Gap of a valence-bond solid of spins 5/2 and 3

An infinite chain repeats the sites A, B, C, D, of spins 5/2, 5/2, 3, 3. H = Σhᵢ has P(4) + 2P(5) on AB, P(7/2) + 2P(9/2) + 3P(11/2) on BC, P(4) + 2P(5) + 3P(6) on CD and P(7/2) + 2P(9/2) + 3P(11/2) on DA, where P(J) projects two neighbours on total spin J. Bound the bulk gap Δ.

All bounds are rounded outwards (lower ones down, upper ones up). The percentage width comes from the printed bounds, as does the percentage after “at least”, which is rounded down.

The ground state Ω has n = 2, 3, 3, 3 spin-½ singlets on AB, BC, CD, DA, which caps J at 3, 5/2, 3, 5/2, and is unique by the AKLT argument. With x = Sᵢ·Sᵢ₊₁:
AB: J = 0, 1, 2, 3, 4, 5 has x = −35/4, −31/4, −23/4, −11/4, 5/4, 25/4
BC, DA: J = 1/2, 3/2, 5/2, 7/2, 9/2, 11/2 has x = −10, −17/2, −6, −5/2, 2, 15/2, so h = (x + 10)(2x + 17)(x + 6)(94x² − 1163x + 4425)/2494800
CD: J = 0, 1, 2, 3, 4, 5, 6 has x = −12, −11, −9, −6, −2, 3, 9, so h = (x + 12)(x + 11)(x + 9)(x + 6)(35x² − 497x + 1836)/7484400

Upper bounds. The single mode ΣuᵢSᵢᶻΩ is orthogonal to Ω. Sᵢᶻ raises a bond's total spin J by at most 1, so the bond costs K|uᵢ − uᵢ₊₁|², with K the product of the top J's probability, the mean squared matrix element and the first penalty. Correlations are ⟨SᵢᶻSⱼᶻ⟩ = (Sᵢ+1)(Sⱼ+1)/3 times −n/(n+2) for each bond between.
bond | J: probability | squared element | K | −n/(n+2)
AB | 0: 1/8, 1: 63/200, 2: 7/20, 3: 21/100 | 3 → 4: 20/21 | 1/5 | −1/2
BC | 1/2: 1/3, 3/2: 32/75, 5/2: 6/25 | 5/2 → 7/2: 10/7 | 12/35 | −3/5
CD | 0: 1/7, 1: 12/35, 2: 12/35, 3: 6/35 | 3 → 4: 11/7 | 66/245 | −3/5
DA | 1/2: 1/3, 3/2: 32/75, 5/2: 6/25 | 5/2 → 7/2: 10/7 | 12/35 | −3/5
For uᵢ = (−1)ⁱ a cell has energy 1132/245 and squared norm 43091/669, so Δ ≤ 0.0718. Optimizing a plane wave that alters Ω's matrix-product tensors on 1, 2 sites (41, 240 parameters, 0.4 s) gives Δ ≤ 0.0707, 0.0477 at a phase per cell of 0. On 1 site, waves with Sᶻ = 0, 1, 2 give 0.0707, 0.0707, 0.210.

On three sites the penalized spins of the two bonds overlap by 6j symbols. The lowest sectors of h₁ + h₂ with several states in which both bonds can be penalized:
sites | total spin | bond spins | overlaps | least nonzero level
ABC | 2 | 4,5 × 7/2,9/2 | [[13√2/42,√22/42], [√33/63,√3/126]] | 0.5477
ABC | 3 | 4,5 × 7/2,9/2,11/2 | [[4√11/21,19√55/462,√66/154], [2√66/63,5√330/1386,√11/462]] | 0.2669
ABC | 4 | 4,5 × 7/2,9/2,11/2 | [[4/7,25√11/154,√6006/462], [2√26/21,5√286/462,1/√924]] | 0.07241
BCD | 5/2 | 7/2,9/2,11/2 × 4,5 | [[4√11/21,2√66/63], [19√55/462,5√330/1386], [√66/154,√11/462]] | 0.2669
BCD | 7/2 | 7/2,9/2,11/2 × 4,5,6 | [[13√330/462,5√5/21,√1001/231], [74√3/231,43√22/924,√910/924], [√195/77,√1430/924,√14/924]] | 0.05937
BCD | 9/2 | 7/2,9/2,11/2 × 4,5,6 | [[−2√33/231,√182/21,√143/33], [47√39/462,17√154/462,4/33], [√78/22,√77/66,√2/66]] | 0.4950
DAB has the same least levels as ABC.
CDA has the same least levels as BCD.
Over all sectors, listed or not, the nonzero levels are at least 0.0724 on ABC and DAB; 0.0593 on BCD and CDA. As H² ≥ Σ(hᵢ + hᵢ₊₁)² − Σhᵢ², and h² is at most its largest weight times h, H² ≥ γH holds with γ, set by CD, equal to 0.0593 + 0.0593 − 3, which is not positive.

Lower bounds. Let εₘ be the least nonzero level of m consecutive terms with open ends. Terms more than 1 apart commute, so their products are ≥ 0, and ‖h‖ ≤ 3. Squaring the block and adding its translates, as Knabe did, then gives Δ ≥ (mεₘ − 3)/(m − 1), which no length below makes positive. More flexibly, a semidefinite program makes Σᵢⱼhᵢhⱼ/(m − |i − j|) − γΣhᵢ/m + Y⊗1 − 1⊗Y ≥ 0 on the block, where Y acts on the excited states of m − 1 terms, within each total spin. Over all translates Y cancels and only distant products are missing, so H² ≥ γH and Δ ≥ γ.
m | largest matrix | εₘ ≥ | its total spin and sites | unknowns in Y | γ | seconds
2 | 6 | 0.0593 | 7/2, BCD | 11 | fails (≈ −1.1) | 0.1
3 | 28 | 0.0531 | 1, BCDA | 282 | fails (≈ −0.11) | 0.8
4 | 156 | 0.0537 | 7/2, ABCDA | 7747 | 0.0331 | 97

What mattered at m = 4. Each version of that inequality is limited by a worst block state (uncertified), whose products at distance 0, 1, … add up to about the best γ, in units of its energy. With Y = 0 it has 18, 32, 32, 18% of its energy on successive terms (averaged over degenerate states), whereas Y forces equal shares, on average over where the block starts.
version | % of its energy in the leading parts of h | products by distance | γ
Y = 0 | AB(4): 21, CD(4): 21, BC(7/2): 21, DA(7/2): 21, the rest: 16 | 1.165, −1.599, 0.206, 0.003 | none
no products beyond distance 1 | CD(4): 21, AB(4): 19, BC(7/2): 18, DA(7/2): 18, the rest: 24 | 1.255, −1.639 | none
full | CD(4): 27, BC(7/2): 21, DA(7/2): 21, AB(4): 19, the rest: 12 | 1.1245, −1.3082, 0.2130, 0.0039 | 0.0331

So 0.0331 ≤ Δ ≤ 0.0477, a width of 31% of the upper bound. The bound from the best explicit u above is too high by at least 50%.